Counting the bound states of the well 1/(1 + r⁴)

In the continuum in three dimensions, H = −∇² + V(r) (ħ = 1, mass ½), with V(r) = −200/(1 + r⁴). For E = 0, −50 and −110, limit the number N(ℓ) of levels below E with angular momentum ℓ, and the total Σ(2ℓ + 1)N(ℓ).

Limits and their constants are rounded outwards to the digits shown (lower ones down, upper ones up), before being turned into whole counts; bounds on q may have an extra margin. The tables' limits come from the printed numbers.

In t = ln r, N(ℓ) counts the levels of −d²/dt² − q below −λ², where λ = ℓ + ½ and q = r²(E − V). At E = 0, q = 200r²/(1 + r⁴), which peaks at r ≈ 1.0. As q ≤ 100.01 ≤ 10.5², only ℓ ≤ 9 can count (Hardy). Each nodal interval needs its own share of ∫q₊^p dt, where q₊ = max(q, 0) (Bargmann for p = 1, otherwise Glaser–Martin–Grosse–Thirring):
∫q₊ dt = 50π ≈ 157.08, times 1/2, gives N ≤ 78.54/λ
∫q₊² dt = 10000, times 3/16, gives N ≤ 1875/λ³
∫q₊⁴ dt = 200000000/3 ≈ 6.6667×10⁷, times 945/8192, gives N ≤ 7691000/λ⁷
∫√q₊ dt ≈ 26.221, times 2/π, gives N ≤ 16.70, as V is monotonic (Calogero–Cohn)
Solvable wells in t, with y ∝ r^b, give both limits. Pöschl and Teller's c + Ay/(1 + y)² has ⌈(√(A + b²/4) − 2√(λ² − c))/b − ½⌉ levels. A negative count means none. Interval arithmetic proves:
(a) Aimed at ℓ = 0, y = r^(5/2) allows q ≥ 368y/(1 + y)², so N ≥ ⌈7.189 − 4λ/5⌉.
(b) Aimed at ℓ = 6, y = r³ allows q ≤ 12.38 + 352y/(1 + y)², so N ≤ ⌈5.774 − 2√(λ² − 12.38)/3⌉ for λ² > 12.38.
(c) Aimed at ℓ = 0, y = r² allows q ≤ 0.01 + 400y/(1 + y)², so N ≤ ⌈9.513 − √(λ² − 0.01)⌉.
The table has the three integral limits that depend on λ, which are to be rounded down, and the lettered ones, which are to be rounded up. Then come the range that all the limits prove, Calogero and Cohn's included, and the true N from a validated node count.
ℓ | p=1 | p=2 | p=4 | (a) | (b) | (c) | proved | N
0 | 157.1 | 15000 | 985000000 | 6.78 | none | 9.03 | 7–10 | 8
1 | 52.4 | 556 | 451000 | 5.98 | none | 8.02 | 6–9 | 7
2 | 31.5 | 120 | 12700 | 5.18 | none | 7.02 | 6–8 | 6
3 | 22.5 | 43.8 | 1200 | 4.38 | none | 6.02 | 5–7 | 5
4 | 17.5 | 20.6 | 206 | 3.58 | 3.91 | 5.02 | 4 | 4
5 | 14.3 | 11.3 | 50.6 | 2.78 | 2.96 | 4.02 | 3 | 3
6 | 12.1 | 6.83 | 15.7 | 1.98 | 2.14 | 3.02 | 2–3 | 3
7 | 10.5 | 4.45 | 5.77 | 1.18 | 1.36 | 2.02 | 2 | 2
8 | 9.24 | 3.06 | 2.40 | 0.38 | 0.62 | 1.02 | 1 | 1
9 | 8.27 | 2.19 | 1.11 | −0.42 | −0.10 | 0.02 | 0 | 0
The total, 249, is bracketed by 7 + 18 + 30 + 35 + 36 + 33 + 26 + 30 + 17 = 232 and 10 + 27 + 40 + 49 + 36 + 33 + 39 + 30 + 17 = 281. For ℓ ≤ 9, Bargmann alone allows 1540, and all the integrals 712.

At E = −50, q = 50r²(4/(1 + r⁴) − 1), which peaks at r ≈ 0.83 and vanishes at 1.32. As q ≤ 59 ≤ 8.5², only ℓ ≤ 7 can count. The integrals are about 61.418, 2443.5, 5882800 and 12.408, so N ≤ 30.71/λ, 458.2/λ³, 678700/λ⁷ and 7.90.
Morse's c + A(2y − y²) has ⌈(√A − √(λ² − c))/|b| − ½⌉ levels.
(a) Aimed at ℓ = 5, y = (r/0.83)^(3/2) allows q ≥ −26.69 + 85(2y − y²), so N ≥ ⌈5.646 − 2√(λ² + 26.69)/3⌉.
(b) Aimed at ℓ = 0, y = (r/0.86)² allows q ≥ −0.05 + 57(2y − y²), so N ≥ ⌈3.274 − √(λ² + 0.05)/2⌉.
(c) Aimed at ℓ = 5, y = (r/0.79)⁴ allows q ≤ 12.5 + 192y/(1 + y)², so N ≤ ⌈3.000 − √(λ² − 12.5)/2⌉ for λ² > 12.5.
(d) Aimed at ℓ = 0, y = (r/0.77)^(5/2) allows q ≤ 0.14 + 240y/(1 + y)², so N ≤ ⌈5.717 − 4√(λ² − 0.14)/5⌉.
ℓ | p=1 | p=2 | p=4 | (a) | (b) | (c) | (d) | proved | N
0 | 61.5 | 3670 | 86900000 | 2.18 | 3.0001 | none | 5.46 | 4–6 | 4
1 | 20.5 | 136 | 39800 | 2.05 | 2.51 | none | 4.56 | 3–5 | 3
2 | 12.3 | 29.4 | 1120 | 1.81 | 2.01 | none | 3.74 | 3–4 | 3
3 | 8.78 | 10.7 | 106 | 1.48 | 1.52 | none | 2.94 | 2–3 | 2
4 | 6.83 | 5.03 | 18.2 | 1.07 | 1.02 | 1.61 | 2.13 | 2 | 2
5 | 5.59 | 2.76 | 4.46 | 0.61 | 0.52 | 0.90 | 1.33 | 1 | 1
6 | 4.73 | 1.67 | 1.39 | 0.11 | 0.02 | 0.28 | 0.53 | 1 | 1
7 | 4.10 | 1.09 | 0.51 | −0.43 | −0.48 | −0.30 | −0.27 | 0 | 0
The total, 84, is bracketed by 4 + 9 + 15 + 14 + 18 + 11 + 13 = 84 and 6 + 15 + 20 + 21 + 18 + 11 + 13 = 104.

At E = −110, q = 200r²/(1 + r⁴) − 110r², which peaks at r ≈ 0.67 and vanishes at 0.951. As q ≤ 25.35 ≤ 5.5², only ℓ ≤ 4 can count. The integrals are about 23.782, 398.79, 175120 and 7.5179, so N ≤ 11.90/λ, 74.78/λ³, 20210/λ⁷ and 4.79.
(a) Aimed at ℓ = 0, y = (r/0.67)² allows q ≥ −0.16 + 22(2y − y²), so N ≥ ⌈1.845 − √(λ² + 0.16)/2⌉.
(b) Aimed at ℓ = 3, y = (r/0.62)⁶ allows q ≤ 8.4 + 84y/(1 + y)², so N ≤ ⌈1.108 − √(λ² − 8.4)/3⌉ for λ² > 8.4.
(c) Aimed at ℓ = 0, y = (r/0.54)³ allows q ≤ 0.19 + 120y/(1 + y)², so N ≤ ⌈3.186 − 2√(λ² − 0.19)/3⌉.
ℓ | p=1 | p=2 | p=4 | (a) | (b) | (c) | proved | N
0 | 23.8 | 599 | 2590000 | 1.52 | none | 3.03 | 2–4 | 2
1 | 7.94 | 22.2 | 1190 | 1.06 | none | 2.23 | 2–3 | 2
2 | 4.76 | 4.79 | 33.2 | 0.57 | none | 1.55 | 1–2 | 1
3 | 3.40 | 1.75 | 3.15 | 0.08 | 0.46 | 0.88 | 1 | 1
4 | 2.65 | 0.83 | 0.55 | −0.42 | −0.03 | 0.21 | 0 | 0
The total, 20, is bracketed by 2 + 6 + 5 + 7 = 20 and 4 + 9 + 10 + 7 = 30.